Raising a lower bound with cutting planes, one fixed square at a time: one N–O π bond of the singlet [N]O

The singlet HNO (SMILES [N]O). Bond lengths in Å: N–O 1.26. We keep 2 electrons in 2 atom-centred combinations of RHF/def2-SVP orbitals, and freeze the other 14. They are 1 = p(N), 2 = p(O).

Let a_p and b_p remove an up and a down electron from orbital p, and E_pq = a_p†a_q + b_p†b_q. Then H = Σ h_pq E_pq + ½ Σ (pq|rs) (E_pq E_rs − δ_qr E_ps) is defined by these rounded integrals, with h_pq = h_qp and (pq|rs) = (qp|rs) = (rs|pq). Any others are set to zero. That can drop small repulsion integrals, apart from their mean field, which we add to h. With that and the rounding, this H is only a model of the active space. Energies are in millihartree.
h11 = −702, h22 = −1287, h12 = −140
(11|11) = 745, (11|22) = 373, (22|22) = 802
(12|12) = 5
(11|12) = −10, (22|12) = −12

E₀ is the lowest energy of this finite-basis H for N↑ = 1 up and N↓ = 1 down electrons. Write u_p = a_p†a_p and d_p = b_p†b_p for the occupations. ⟨H⟩ is linear in the moments, the expectation values of normal-ordered products, which make up the reduced density matrices (RDMs). As H is real, we can take the state to be real, so that a product and its adjoint have the same moment. We also average every state over exchanging up and down, so that ⟨d1⟩ = ⟨u1⟩ and so on. Minimizing ⟨H⟩ over all values of the moments that meet a chosen set of necessary conditions is a semidefinite program, and gives a lower bound (the variational 2-RDM method, or bootstrap).

The N-representability conditions that we impose are:
- Sum rules: ⟨(N↑ − 1)X⟩ = ⟨(N↓ − 1)X⟩ = 0, where X is 1, a_p†a_q or b_p†b_q.
- Box bounds: a product of occupations has a moment between 0 and 1, and any other moment is within ±0.5.
- ⟨A†A⟩ ≥ 0 for each single operator A that is a product of one or two creators or annihilators.
- The square O†O has ⟨O†O⟩ ≥ 0 for every real combination O of the operators in a chosen basis, so that their moment matrix ⟨A†B⟩ is positive semidefinite. It has a block for each way of changing N↑ and N↓, up to exchanging them: a†a (with b†b and 1), a†b, aa, ba, a†a†, a†b†, a and a†. Complete blocks give the P (pair), Q (hole pair) and G (particle–hole) conditions. With only two electrons, P alone would already be exact.

This H is small enough to diagonalize, so we do that first. To make a trial state, we take the main kets of the exact lowest state, and optimize and round their amplitudes. This trial state, which we don't normalize, gives an upper bound. In its kets, pq creates the singlet pair a_p†b_q† + a_q†b_p†, and pp creates a_p†b_p†.
ψ = 50|22⟩ + 26|12⟩ + 6|11⟩
Its energy is U ≈ −1932.303, and its correlation energy, counted from the determinant of its most occupied natural orbitals, is 12.0. The orbitals hold 0.37 and 1.63 electrons. By the gap we mean U minus the lower bound, and by a gain or loss a rise or fall of the lower bound. We also solve with complete blocks beforehand, and use that bound and E₀ to judge our progress and decide when to stop.

We start with an empty basis. The bound is then −2086.0.

Instead of enlarging the basis, we now add cutting planes: single conditions ⟨O†O⟩ ≥ 0, in which O has up to 3 terms with fixed coefficients. The problem is then a linear program. The most violated cut on a few operators is the lowest eigenvector of their moment matrix at the minimizer. We also try 1 − θ times that matrix plus θ times the trial state's, which favours an O that nearly annihilates ψ. The eigenvectors are scaled and rounded to integers.

If the square averages to −v at the minimizer and to s in ψ, then moving the minimizer a fraction v/(v + s) of the way to ψ satisfies the cut. So its gain has the ceiling gap × v/(v + s). At each step we search all the operators, in the basis or not, for small sets that give a violated cut, and shortlist up to ten by cheap estimates that use ψ. We make their cuts for θ = 0, 0.5, 0.8 and 0.95, and discard any that the minimizer satisfies. We try the rest by solving again, and keep the best. Those that we show or work through are picked afterwards: the winner, and a random sample that favours cuts from the same set. Choices are made before rounding, and ties or very near ties are broken arbitrarily. Gains, losses and computed bounds follow from the rounded gaps, so a very small gain or loss shows as zero. Moments, matrix entries, weights and other diagnostics are each rounded from unrounded values, so they can disagree in the last digits, or show as zero when small. Numbers are computed in floating point unless they are called proved. Proved bounds are rounded outwards, and the windows between them come from the printed numbers, as do percentages. By the minimizer we mean the optimal moments, taken near their analytic centre if they aren't unique.

The dual solution is a certificate: it writes ⟨H⟩ as the bound plus nonnegative terms, such as weighted squares. A term's slack is its value in ψ, so the slacks add up to the gap and show where the bound, or ψ, falls short. In a tight certificate, an operator's square can therefore have a large weight only if the operator nearly annihilates ψ. A certificate's split into squares isn't unique, so squares that we quote in different places can come from different splits.

Step 1. The gap is 153.7. We try 7 cuts, and show 4.
Terms with most slack, taking at most one from each block: 600(0.5 − ⟨a1†a2⟩) has 75.
The minimizer has ⟨u1⟩ = 0 (0.18 in ψ) and ⟨a1†a2⟩ = 0.5 (0.37 in ψ; coefficient −560 in ⟨H⟩, counting every term with this moment). For A = u1 and B = a1†a2,
⟨A†A⟩ = ⟨u1⟩ = 0
⟨A†B⟩ = ⟨a1†a2⟩ = 0.5, ⟨B†B⟩ = ⟨u2⟩ − ⟨u1u2⟩ = 1
In ψ, these entries are 0.183; 0.374, 0.817.
θ | O | ⟨O†O⟩ | in ψ | ceiling | gain
0 | 2A − B | −1.0 | 0.05 | 146 | 104.0
0 | 2 b2†b1 − d2 | −1.0 | 0.05 | 146 | 104.0
0.8 | a1†b1 − a1†b2 − a2†b2 | −2.0 | <0.01 | 154 | 4.0
0.8 | 2 a1 − a2 | −1.0 | 0.05 | 146 | 104.0
We keep the square of 2 u1 − a1†a2. The operator a1†a2 − 2.2 u1 takes an electron from the antibonding combination of p(O) and p(N), φ2 − 2.2φ1 (where φ_p is orbital p), which holds only 0.009 up electrons. So its square averages to only 0.055 in ψ, against 0.82 for a1†a2 alone.

Step 2. The gap is 49.7. We try 14 cuts, and show 8.
The minimizer has ⟨a1†b1†b2a2⟩ = −0.5 (0.08 in ψ; coefficient 10 in ⟨H⟩). For A = a1†b2, B = a2†b1 and C = a2†b2,
⟨A†A⟩ = ⟨u2⟩ − ⟨u1d2⟩ = 0.333
⟨A†B⟩ = −⟨a1†b1†b2a2⟩ = 0.5, ⟨B†B⟩ = ⟨u1⟩ − ⟨u1d2⟩ = 0
⟨A†C⟩ = −⟨d2a1†a2⟩ = −0.5, ⟨B†C⟩ = ⟨a1†a2⟩ − ⟨d2a1†a2⟩ = 0, ⟨C†C⟩ = ⟨u2⟩ − ⟨u2d2⟩ = 0.33
In ψ, these entries are 0.64; −0.077, 0.01; −0.334, 0.04, 0.174.
θ | O | ⟨O†O⟩ | in ψ | ceiling | gain
0 | 2A − 2B + C | −4.3 | 1.9 | 34 | 5.4
0.5 | A − B + C | −1.3 | 0.23 | 42 | 6.7
0.8 | 3B − 3C − 2A | −7.7 | 0.41 | 47 | 6.4
0.95 | 2C + A − B | −1.3 | <0.01 | 50 | 6.7
0.95 | 4 a2†a1 + 4 b2†b1 − 3 | −20 | 2.4 | 44 | 6.4
0.5 | b2a1 + b1a2 − b2a2 | −2.0 | <0.01 | 50 | 4.0
0 | a1†b1† + a1†b2† + a2†b1† | −2.0 | <0.01 | 50 | 4.0
0.95 | 2 a1†b2† + a1†b1† + a2†b2† | −1.3 | <0.01 | 50 | 6.7
We keep the square of a1†b2 − a2†b1 + a2†b2. The operator a2†b2 + 0.5 a1†b2 puts an electron into the bonding combination of p(O) and p(N), φ2 + 0.5φ1, which already holds 0.99 up electrons. So its square averages to only 0.0003 in ψ, against 0.17 for a2†b2 alone.

Step 3. The gap is 43.0. We try 7 cuts, and show 5.
Terms with most slack: 167(0.5 − ⟨a1†a2⟩) has 21; 10(0.5 + ⟨a1†b2†b1a2⟩) has 7.
The minimizer has ⟨a1†b2†b1a2⟩ = −0.5 (0.17 in ψ; coefficient 10 in ⟨H⟩). For A = a2†a1, B = u2 and C = b2†b1,
⟨A†A⟩ = ⟨u1⟩ − ⟨u1u2⟩ = 0.33
⟨A†B⟩ = ⟨a1†a2⟩ = 0.5, ⟨B†B⟩ = ⟨u2⟩ = 0.67
⟨A†C⟩ = ⟨a1†b2†b1a2⟩ = −0.5, ⟨B†C⟩ = ⟨d2a1†a2⟩ = 0.5, ⟨C†C⟩ = ⟨u1⟩ − ⟨u1u2⟩ = 0.33
In ψ, these entries are 0.183; 0.3745, 0.817; 0.174, 0.334, 0.183.
θ | O | ⟨O†O⟩ | in ψ | ceiling | gain
0 | A − B + C | −1.7 | 0.11 | 40 | 7.3
0.95 | 3A − 2B + C | −5.0 | 0.31 | 40 | 8.3
0 | a2†a1 + b2†b1 − d2 | −1.7 | 0.11 | 40 | 7.3
0.5 | a1†b1 − a1†b2 − a2†b2 | −2.0 | <0.01 | 43 | 4.0
0.95 | a1†b1† + a1†b2† + a2†b1† | −2.0 | <0.01 | 43 | 4.0
We keep the square of 3 a2†a1 − 2 u2 + b2†b1. The operator u2 − 2.2 a2†a1 takes an electron from the antibonding combination of p(O) and p(N), φ2 − 2.2φ1, which holds only 0.009 up electrons. So its square averages to only 0.055 in ψ, against 0.82 for u2 alone.

Step 4. The gap is 34.7. We try 12 cuts, and show 5.
The minimizer has ⟨a1†a2⟩ = 0.5 (0.37 in ψ; coefficient −560 in ⟨H⟩) and ⟨u2⟩ = 0.67 (0.82 in ψ). For A = u1 and B = a1†a2,
⟨A†A⟩ = ⟨u1⟩ = 0.3333
⟨A†B⟩ = ⟨a1†a2⟩ = 0.5, ⟨B†B⟩ = ⟨u2⟩ − ⟨u1u2⟩ = 0.6667
In ψ, these entries are 0.1831; 0.3745, 0.817.
θ | O | ⟨O†O⟩ | in ψ | ceiling | gain
0 | 3A − 2B | −0.33 | 0.42 | 15.3 | 10.0
0.5 | 5A − 3B | −0.67 | 0.70 | 17.0 | 12.4
0 | 3 d1 − 2 b1†b2 | −0.33 | 0.42 | 15.3 | 10.0
0.8 | 3 a1†b2† − 3 a2†b2† + 2 a1†b1† | −3.7 | <0.01 | 35 | 0.2
0 | 3 a1 − 2 a2 | −0.33 | 0.42 | 15.3 | 10.0
We keep the square of 5 u1 − 3 a1†a2. The operator u1 − 0.5 a1†a2 takes an electron from the antibonding combination of p(N) and p(O), φ1 − 0.5φ2, which holds only 0.010 up electrons. So its square averages to only 0.013 in ψ, against 0.18 for u1 alone.

Step 5. The gap is 22.34. We try 27 cuts, and show 6.
Terms with most slack: the square of u1 − 0.6 a1†a2 with weight 463 has 13.
The minimizer has ⟨d2a1†a2⟩ = 0.5 (0.33 in ψ; coefficient −48 in ⟨H⟩) and ⟨d1a1†a2⟩ = −0.08 (0.04 in ψ; coefficient −40 in ⟨H⟩). For A = a1†b2, B = a1†b1 and C = a2†b2,
⟨A†A⟩ = ⟨u2⟩ − ⟨u1d2⟩ = 0.538
⟨A†B⟩ = ⟨a1†a2⟩ − ⟨d1a1†a2⟩ = 0.5, ⟨B†B⟩ = ⟨u1⟩ − ⟨u1d1⟩ = 0.231
⟨A†C⟩ = −⟨d2a1†a2⟩ = −0.5, ⟨B†C⟩ = −⟨a1†b2†b1a2⟩ = −0.282, ⟨C†C⟩ = ⟨u2⟩ − ⟨u2d2⟩ = 0.23
In ψ, these entries are 0.643; 0.3344, 0.174; −0.3344, −0.1739, 0.174.
θ | O | ⟨O†O⟩ | in ψ | ceiling | gain
0 | 3A − 2B + 2C | −3.1 | 0.54 | 19.0 | 0.22
0.5 | 4A − 3B + 3C | −6.2 | 0.50 | 20.7 | 0.23
0.8 | 6A − 5B + 5C | −15 | 0.4 | 21.8 | 0.23
0.95 | 11A − 10B + 10C | −52 | 0.2 | 22.3 | 0.23
0.95 | 9 b2a1 − 5 b2a2 | −13 | 0.1 | 22.2 | 0.19
0 | 3 a1†b2† + 2 a1†b1† | −1.8 | 0.12 | 20.9 | 0.20
We keep the square of 6 a1†b2 − 5 a1†b1 + 5 a2†b2. The operator a1†b1 − 0.5 a1†b2 takes an electron from the antibonding combination of p(N) and p(O), φ1 − 0.5φ2, which holds only 0.010 down electrons. So its square averages to only 0.0003 in ψ, against 0.17 for a1†b1 alone.

Step 6. The gap is 22.11. We try 15 cuts, and show 7.
The minimizer has ⟨u1d2⟩ = 0.23 (0.17 in ψ) and ⟨d1a1†a2⟩ = 0.10 (0.04 in ψ; coefficient −40 in ⟨H⟩). For A = a2†b1, B = a1†b1 and C = a1†b2,
⟨A†A⟩ = ⟨u1⟩ − ⟨u1d2⟩ = 0
⟨A†B⟩ = −⟨d1a1†a2⟩ = −0.096, ⟨B†B⟩ = ⟨u1⟩ − ⟨u1d1⟩ = 0.231
⟨A†C⟩ = −⟨a1†b1†b2a2⟩ = −0.038, ⟨B†C⟩ = ⟨a1†a2⟩ − ⟨d1a1†a2⟩ = 0.327, ⟨C†C⟩ = ⟨u2⟩ − ⟨u1d2⟩ = 0.54
In ψ, these entries are 0.009; −0.040, 0.174; −0.077, 0.334, 0.643.
θ | O | ⟨O†O⟩ | in ψ | ceiling | gain
0 | 3A + 2B − C | −0.77 | 0.066 | 20.4 | 1.28
0.5 | 4A + 3B − C | −1.3 | <0.01 | 22.1 | 1.19
0.95 | 9A + 6B − 2C | −6.4 | <0.01 | 22.1 | 1.21
0.95 | 9 a2†b1 − 6 a2†b2 − 2 a1†b2 | −6.4 | <0.01 | 22.1 | 1.21
0.95 | 9 b1a1 − 6 b2a1 + 2 b2a2 | −6.4 | <0.01 | 22.1 | 1.21
0.95 | 9 a2†b2† + 6 a1†b2† + 2 a1†b1† | −6.4 | <0.01 | 22.1 | 1.21
0.8 | 4 a2†b2† + 3 a2†b1† + a1†b1† | −1.3 | <0.01 | 22.1 | 1.19
We keep the square of 3 a2†b1 + 2 a1†b1 − a1†b2. To see why a1†b1 and a1†b2 go together, note that a1†b1|12⟩ = a1†b2|22⟩. These kets have amplitudes 26 and 50 in ψ, so they cancel in a1†b1 − 0.52 a1†b2. Its square averages to 0 in ψ, against 0.17 for a1†b1 alone.

Step 7. The gap is 20.83. We try 20 cuts, and show 7.
The minimizer has ⟨u1d2⟩ = 0.23 (0.17 in ψ) and ⟨a1†b1†b2a2⟩ = 0.17 (0.08 in ψ; coefficient 10 in ⟨H⟩). For A = a2†b1 and B = a1†b2,
⟨A†A⟩ = ⟨u1⟩ − ⟨u1d2⟩ = 0
⟨A†B⟩ = −⟨a1†b1†b2a2⟩ = −0.166, ⟨B†B⟩ = ⟨u2⟩ − ⟨u1d2⟩ = 0.54
In ψ, these entries are 0.0093; −0.077, 0.64.
θ | O | ⟨O†O⟩ | in ψ | ceiling | gain
0 | 3A + B | −0.46 | 0.26 | 13.3 | 0.15
0.5 | 5A + B | −1.1 | 0.10 | 19.1 | 0.23
0.8 | 6A + B | −1.5 | 0.05 | 20.2 | 0.24
0.95 | 8A + B | −2.1 | <0.01 | 20.8 | 0.68
0 | 3 a2†b1 + a1†b1 | −0.34 | 0.016 | 19.9 | 0.15
0.5 | 3 a2†b1 − a2†b2 | −0.34 | 0.016 | 19.9 | 0.15
0.95 | 4 a2†b2† + a1†b2† | −0.54 | 0.001 | 20.8 | 0.18
We keep the square of 8 a2†b1 + a1†b2. Note that a2†b1|11⟩ = −a1†b2|22⟩. These kets have amplitudes 6 and 50 in ψ, so they cancel in a2†b1 + 0.12 a1†b2. Its square averages to 0 in ψ, against 0.0093 for a2†b1 alone.

Step 8. The gap is 20.15. We try 16 cuts, and show 6.
The minimizer has ⟨a1†a2⟩ = 0.42 (0.37 in ψ; coefficient −560 in ⟨H⟩) and ⟨d1a1†a2⟩ = 0.00 (0.04 in ψ; coefficient −40 in ⟨H⟩). For A = a1†b1 and B = a1†b2,
⟨A†A⟩ = ⟨u1⟩ − ⟨u1d1⟩ = 0.227
⟨A†B⟩ = ⟨a1†a2⟩ − ⟨d1a1†a2⟩ = 0.423, ⟨B†B⟩ = ⟨u2⟩ − ⟨u1d2⟩ = 0.545
In ψ, these entries are 0.1739; 0.3344, 0.643.
θ | O | ⟨O†O⟩ | in ψ | ceiling | gain
0 | 3A − 2B | −0.85 | 0.12 | 17.7 | 9.58
0.8 | 7A − 4B | −3.8 | 0.08 | 19.7 | 12.31
0.95 | 11A − 6B | −8.7 | 0.05 | 20.0 | 13.35
0.95 | 11 a2†b2 + 6 a1†b2 | −8.7 | 0.05 | 20.0 | 13.35
0.5 | 3 a2†b1† + 2 a1†b1† | −0.85 | 0.12 | 17.7 | 9.58
0.95 | a1†b2† − a2†b1† | −0.34 | 0 | 20.2 | 11.41
We keep the square of 11 a1†b1 − 6 a1†b2.

Step 9. The gap is 6.80. We try 14 cuts, and show 4.
The minimizer has ⟨u1⟩ = 0.12 (0.18 in ψ). For A = a2†b1 and B = a1†b1,
⟨A†A⟩ = ⟨u1⟩ − ⟨u1d2⟩ = 0
⟨A†B⟩ = −⟨d1a1†a2⟩ = −0.0214, ⟨B†B⟩ = ⟨u1⟩ − ⟨u1d1⟩ = 0.1165
In ψ, these entries are 0.00926; −0.04012, 0.1739.
θ | O | ⟨O†O⟩ | in ψ | ceiling | gain
0 | 5A + B | −0.10 | 0.004 | 6.5 | 4.43
0.8 | 9A + 2B | −0.30 | 0.001 | 6.8 | 4.01
0.95 | 9 b1a1 − 2 b1a2 | −0.30 | 0.001 | 6.8 | 4.01
0 | 5 a2†b2† + a1†b2† | −0.10 | 0.004 | 6.5 | 4.43
We keep the square of 5 a2†b1 + a1†b1. Note that a2†b1|11⟩ = −a1†b1|12⟩. These kets have amplitudes 6 and 26 in ψ, so they cancel in a2†b1 + 0.23 a1†b1. Its square averages to less than 0.000001 in ψ, against 0.0093 for a2†b1 alone.

Step 10. The gap is 2.365. We try 20 cuts, and show 6.
The minimizer has ⟨a1†b2†b1a2⟩ = 0.08 (0.17 in ψ; coefficient 10 in ⟨H⟩) and ⟨u2d2⟩ = 0.84 (0.64 in ψ). For A = a1†b1, B = a2†b2 and C = a1†b2,
⟨A†A⟩ = ⟨u1⟩ − ⟨u1d1⟩ = 0.0815
⟨A†B⟩ = −⟨a1†b2†b1a2⟩ = −0.076, ⟨B†B⟩ = ⟨u2⟩ − ⟨u2d2⟩ = 0.082
⟨A†C⟩ = ⟨a1†a2⟩ − ⟨d1a1†a2⟩ = 0.303, ⟨B†C⟩ = −⟨d2a1†a2⟩ = −0.303, ⟨C†C⟩ = ⟨u2⟩ − ⟨u1d2⟩ = 0.837
In ψ, these entries are 0.174; −0.1739, 0.1739; 0.3344, −0.3344, 0.643.
θ | O | ⟨O†O⟩ | in ψ | ceiling | gain
0 | 3A − 3B − 2C | −1.1 | 0.81 | 1.36 | 0.043
0.5 | 5A − 5B − 4C | −3.0 | 0.93 | 1.81 | 0.136
0.8 | 12A − 12B − 11C | −13 | 1.4 | 2.14 | 0.210
0.95 | 30C − 29A + 29B | −36 | <0.1 | 2.37 | 0.214
0.5 | 5 b2a1 + 5 b1a2 − 4 b2a2 | −3.0 | 0.93 | 1.81 | 0.136
0 | 3 a1†b2† + a1†b1† | −0.25 | 0.20 | 1.31 | 0.018
We keep the square of 30 a1†b2 − 29 a1†b1 + 29 a2†b2. Note that a2†b2|12⟩ = −a1†b2|22⟩. These kets have amplitudes 26 and 50 in ψ, so they cancel in a2†b2 + 0.52 a1†b2. Its square averages to 0 in ψ, against 0.17 for a2†b2 alone.

Step 11. The gap is 2.151. We try 11 cuts, and show 4.
The minimizer has ⟨u2d2⟩ = 0.84 (0.64 in ψ) and ⟨u1⟩ = 0.08 (0.18 in ψ). For A = a1†b1 and B = a2†b2,
⟨A†A⟩ = ⟨u1⟩ − ⟨u1d1⟩ = 0.082
⟨A†B⟩ = −⟨a1†b2†b1a2⟩ = −0.098, ⟨B†B⟩ = ⟨u2⟩ − ⟨u2d2⟩ = 0.082
In ψ, these entries are 0.174; −0.174, 0.174.
θ | O | ⟨O†O⟩ | in ψ | ceiling | gain
0 | A + B | −0.032 | 0 | 2.15 | 0.058
0 | b2a1 − b1a2 | −0.032 | 0 | 2.15 | 0.058
0.95 | 31 b2a1 − 16 b2a2 | −8.0 | 0.01 | 2.15 | 0.058
0 | 3 b1a2 − b2a2 | −0.25 | 0.20 | 1.20 | 0.031
We keep the square of a1†b1 + a2†b2. Note that a2†b2|12⟩ = −a1†b1|12⟩. So this ket of ψ is annihilated by a2†b2 + a1†b1. Its square averages to 0 in ψ, against 0.17 for a2†b2 alone.

Steps 12 to 14, showing only what we keep:
step | gap | θ | O | ⟨O†O⟩ | in ψ | ceiling | gain
12 | 2.093 | 0.5 | 5 a1†b1 + 5 a2†b1 − 2 a1†b2 | −0.46 | 0 | 2.09 | 1.941
13 | 0.152 | 0 | 17 a2†b1 + 2 a1†b2 | −0.015 | 0.0010 | 0.143 | 0.049
14 | 0.103 | 0 | 16 a1†b2 − 15 a1†b1 + 15 a2†b2 | −0.11 | 0.10 | 0.054 | 0.030

With 14 cuts, the bound is −1932.376 and the gap is 0.073. We stop here, because the gap meets our target of 0.095. We did try 10 more cuts, which would have gained up to 0.018, but we leave them out. These are the cuts' weights in the final certificate, and what each is now worth:
step | gain when added | weight now | loss if removed now
1 | 104.0 | 0 | 0.000
2 | 6.7 | 0 | 0.000
3 | 8.3 | 0 | 0.000
4 | 12.4 | 0 | 0.000
5 | 0.23 | 0 | 0.000
6 | 1.28 | 0 | 0.000
7 | 0.68 | 1.0 | 0.050
8 | 13.35 | 0.82 | 0.016
9 | 4.43 | 0 | 0.000
10 | 0.214 | 0 | 0.000
11 | 0.058 | 56 | 0.724
12 | 1.941 | 12 | 2.012
13 | 0.049 | 3.1 | 0.034
14 | 0.030 | 0.27 | 0.030
Putting the cuts' terms into the basis instead (9 more operators), so that the solver can choose the coefficients, leaves a gap of 0.034.

For comparison, we can always take the most violated cut that we find, with θ = 0. That gives these cuts and gaps: 2 a2†a1 + 2 b2†b1 − 1 → 144.9; 2 a2†a1 − 2 b2†b1 − a1†a2 → 134.9; 2 a2†a1 − 2 b2†b1 + a1†a2 → 99.7; 2 a1†b1 − a1†b2 → 98.2; 2 d1 − a2†a1 − b1†b2 → 68.4; 2 a2†b1 + a1†b2 → 47.5; 3 a1†b2 − 2 a1†b1 + 2 a2†b2 → 40.7; 3 a2†a1 − 3 b2†b1 + u1 → 39.5; 5 u1 − 3 a1†a2 + d1 → 19.96; 2 a1†b1 + 2 a2†b1 − a1†b2 → 19.06. After as many cuts, the search above had 2.151.

Completing every block, which gives all of P, Q and G, would leave a gap of 0.034. Adding the T1 and T2 conditions as well, ⟨O†O + OO†⟩ ≥ 0 for every cubic O, would leave 0.034.

For a proof in whole numbers, we take the conditions that we chose, and leave out operators or split blocks wherever that loses little. We then search for whole numbers near their sum-of-squares certificate for 400⟨H⟩, by lattice reduction and simulated annealing, having found nothing good enough for 20⟨H⟩, 40⟨H⟩ or 100⟨H⟩.

Single squares, with |O|² = O†O: 398|8 a2†b1 + a1†b2|² + 322|11 a1†b1 − 6 a1†b2|² + 22525|a1†b1 + a2†b2|² + 4799|5 a1†b1 + 5 a2†b1 − 2 a1†b2|² + 1259|17 a2†b1 + 2 a1†b2|² + 109|16 a1†b2 − 15 a1†b1 + 15 a2†b2|²
Sum rules: (N↑ − 1)(−772926 − 999795 u1 + 503974 d1 + 33146 b1†b2 + 367850 d2)
Subtract the averages of all these from 400⟨H⟩. For example, these coefficients of 400⟨H⟩ split as follows:
⟨u1⟩: −561600 = 715285 (single squares) − 1276900 (sum rules) + 15 (remainder)
⟨a1†a2⟩: −224000 = −190804 (single squares) − 33146 (sum rules) − 50 (remainder)
⟨u2⟩: −1029600 = 111176 (single squares) − 1140776 (sum rules)
⟨d1a1†a2⟩: −16000 = −49146 (single squares) + 33146 (sum rules)
⟨a1†b2†b1a2⟩: 4000 = 4000 (single squares)
⟨a1†b1†b2a2⟩: 4000 = 4000 (single squares)
⟨d2a1†a2⟩: −19200 = −52320 (single squares) + 33146 (sum rules) − 26 (remainder)
⟨u2d2⟩: 320800 = −47050 (single squares) + 367850 (sum rules)
The remainder is −772926 + 15⟨u1⟩ + 1294195⟨u1u2⟩ + 13⟨u1d1⟩ − 50⟨a1†a2⟩ − 26⟨d2a1†a2⟩, which by the box bounds is at least −772964.
So E₀ ≥ −772964/400. The computed bound was −1932.376, so this shorter proof gives up 0.034.

With the trial state, we have proved −1932.410 ≤ E₀ ≤ −1932.303, a window of 0.107, or 0.89% of ψ's correlation energy. Our earlier diagonalization gave E₀ ≈ −1932.338, so the lower bound is off by 0.072 and the upper by 0.035.